Bottom of the lowest band, from local energies, in a one-dimensional lattice without a centre of inversion

A particle in the infinite continuum has H = −∇² + V, where

V = C₁ + 0.6 C₂ − 0.8 C₃ + 0.5 C₄
C₁ = cos 2x
C₂ = sin 2x
C₃ = cos 3x
C₄ = sin 3x

Here x is the position times the lattice's wave number b, and energies are in units of ħ²b²/2m. Bound the least energy E₀, which is measured from V's mean.

Bounds are rounded outwards (lower ones down, upper ones up). Percentages come from the printed numbers.

Term by term V ≥ −(1×1 + 0.6×1 + 0.8×1 + 0.5×1) = −2.9, and subdividing the cell proves V ≥ v = −2.11. To improve on E₀ ≥ −2.11, write H = (∇ + ∇S)†·(∇ + ∇S) + ε, with S real and periodic. Here ε = V + ∇²S − |∇S|² is the local energy of exp(−S). The first term is nonnegative and annihilates exp(−S), so min ε ≤ E₀ ≤ max ε (Barta).

Build S from C₁, C₂, C₃ and C₄. Each symmetrized wave C below has −∇²C = tC, so its coefficient in ∇Cᵢ·∇Cⱼ is that in CᵢCⱼ times (tᵢ + tⱼ − t)/2.

wave | t | size at most
C₁ | 4 | 1
C₂ | 4 | 1
C₃ | 9 | 1
C₄ | 9 | 1
C₅ = cos x | 1 | 1
C₆ = sin x | 1 | 1
C₇ = cos 4x | 16 | 1
C₈ = sin 4x | 16 | 1
C₉ = cos 5x | 25 | 1
C₁₀ = sin 5x | 25 | 1
C₁₁ = cos 6x | 36 | 1
C₁₂ = sin 6x | 36 | 1

C₁² = 1/2 + (1/2) C₇, so |∇C₁|² = 2 − 2 C₇
C₁C₂ = (1/2) C₈, so ∇C₁·∇C₂ = −2 C₈
C₁C₃ = (1/2) C₅ + (1/2) C₉, so ∇C₁·∇C₃ = 3 C₅ − 3 C₉
C₁C₄ = (1/2) C₆ + (1/2) C₁₀, so ∇C₁·∇C₄ = 3 C₆ − 3 C₁₀
C₂² = 1/2 − (1/2) C₇, so |∇C₂|² = 2 + 2 C₇
C₂C₃ = −(1/2) C₆ + (1/2) C₁₀, so ∇C₂·∇C₃ = −3 C₆ − 3 C₁₀
C₂C₄ = (1/2) C₅ − (1/2) C₉, so ∇C₂·∇C₄ = 3 C₅ + 3 C₉
C₃² = 1/2 + (1/2) C₁₁, so |∇C₃|² = 9/2 − (9/2) C₁₁
C₃C₄ = (1/2) C₁₂, so ∇C₃·∇C₄ = −(9/2) C₁₂
C₄² = 1/2 − (1/2) C₁₁, so |∇C₄|² = 9/2 + (9/2) C₁₁

For S = s₁C₁ + s₂C₂ + s₃C₃ + s₄C₄, ε has mean −2 s₁² − 2 s₂² − 4.5 s₃² − 4.5 s₄², and its terms include C₁ times 1 − 4 s₁, C₂ times 0.6 − 4 s₂, C₃ times −0.8 − 9 s₃ and C₄ times 0.5 − 9 s₄.

The coefficients 0.25, 0.15, −4/45 and 1/18 would make ∇²S cancel V. Tuned for a term-by-term estimate, S = 0.24 C₁ + 0.15 C₂ − 0.089 C₃ + 0.055 C₄ gives
ε = −0.209457 + 0.04 C₁ + 0.001 C₃ + 0.005 C₄ + 0.07866 C₅ − 0.1593 C₆ + 0.0702 C₇ + 0.144 C₈ − 0.17766 C₉ − 0.0009 C₁₀ + 0.022032 C₁₁ − 0.044055 C₁₂.
The waves add up to at most 0.7429 in size, so E₀ ≥ −0.953.

Tuned for the true minimum, S = 0.23 C₁ + 0.14 C₂ − 0.064 C₃ + 0.035 C₄ gives
ε = −0.1689445 + 0.08 C₁ + 0.04 C₂ − 0.224 C₃ + 0.185 C₄ + 0.05892 C₅ − 0.10206 C₆ + 0.0666 C₇ + 0.1288 C₈ − 0.11772 C₉ − 0.00546 C₁₀ + 0.0129195 C₁₁ − 0.02016 C₁₂.
At x = π/2, ε ≈ −0.488, and subdivision proves −0.525 ≤ ε ≤ 0.28 everywhere.

Since min ε is concave in S, it can be maximized numerically, and then proved by subdivision. The listed waves join S in order of their terms' sizes in the last ε above. The shortfall is measured from the upper end of −0.2434284 ≤ E₀ ≤ −0.2434283, which Ritz's method and a Schur complement give in 53 fully symmetric functions (the ground state is positive, so it has that symmetry).

waves in S | rounded coefficients of C₁, C₂, C₃, C₄ | E₀ ≥ | relative shortfall | time
C₁, C₂, C₃ and C₄ | 0.23, 0.14, −0.063, 0.035 | −0.520 | 114% | 15 ms
+ C₈, C₉ | 0.26, 0.16, −0.079, 0.043 | −0.367 | 51% | 10 ms
+ C₅, C₆, C₇ | 0.24, 0.14, −0.069, 0.041 | −0.268 | 10% | 25 ms
+ C₁₀, C₁₁, C₁₂ | 0.24, 0.15, −0.071, 0.042 | −0.264 | 8.5% | 14 ms
+ 12 more from the previous row's ε | 0.25, 0.15, −0.071, 0.041 | −0.243495 | 0.027% | 54 ms

Add one wave to C₁, C₂, C₃ and C₄ and optimize again, for six of the eight others. C₅ with a rounded coefficient of 0.033 gives E₀ ≥ −0.508 (removing 4.3% of the shortfall), C₆ with −0.30 gives −0.466 (20%), C₇ with 0.0036 gives −0.505 (5.4%), C₈ with 0.020 gives −0.449 (26%), C₉ with −0.0086 gives −0.384 (49%) and C₁₂ with −0.0036 gives −0.457 (23%).

Second-order perturbation theory gives −1²×(1/2)/4 − 0.6²×(1/2)/4 − 0.8²×(1/2)/9 − 0.5²×(1/2)/9 ≈ −0.2194, which is provably too high, by about 9.9% of |E₀|.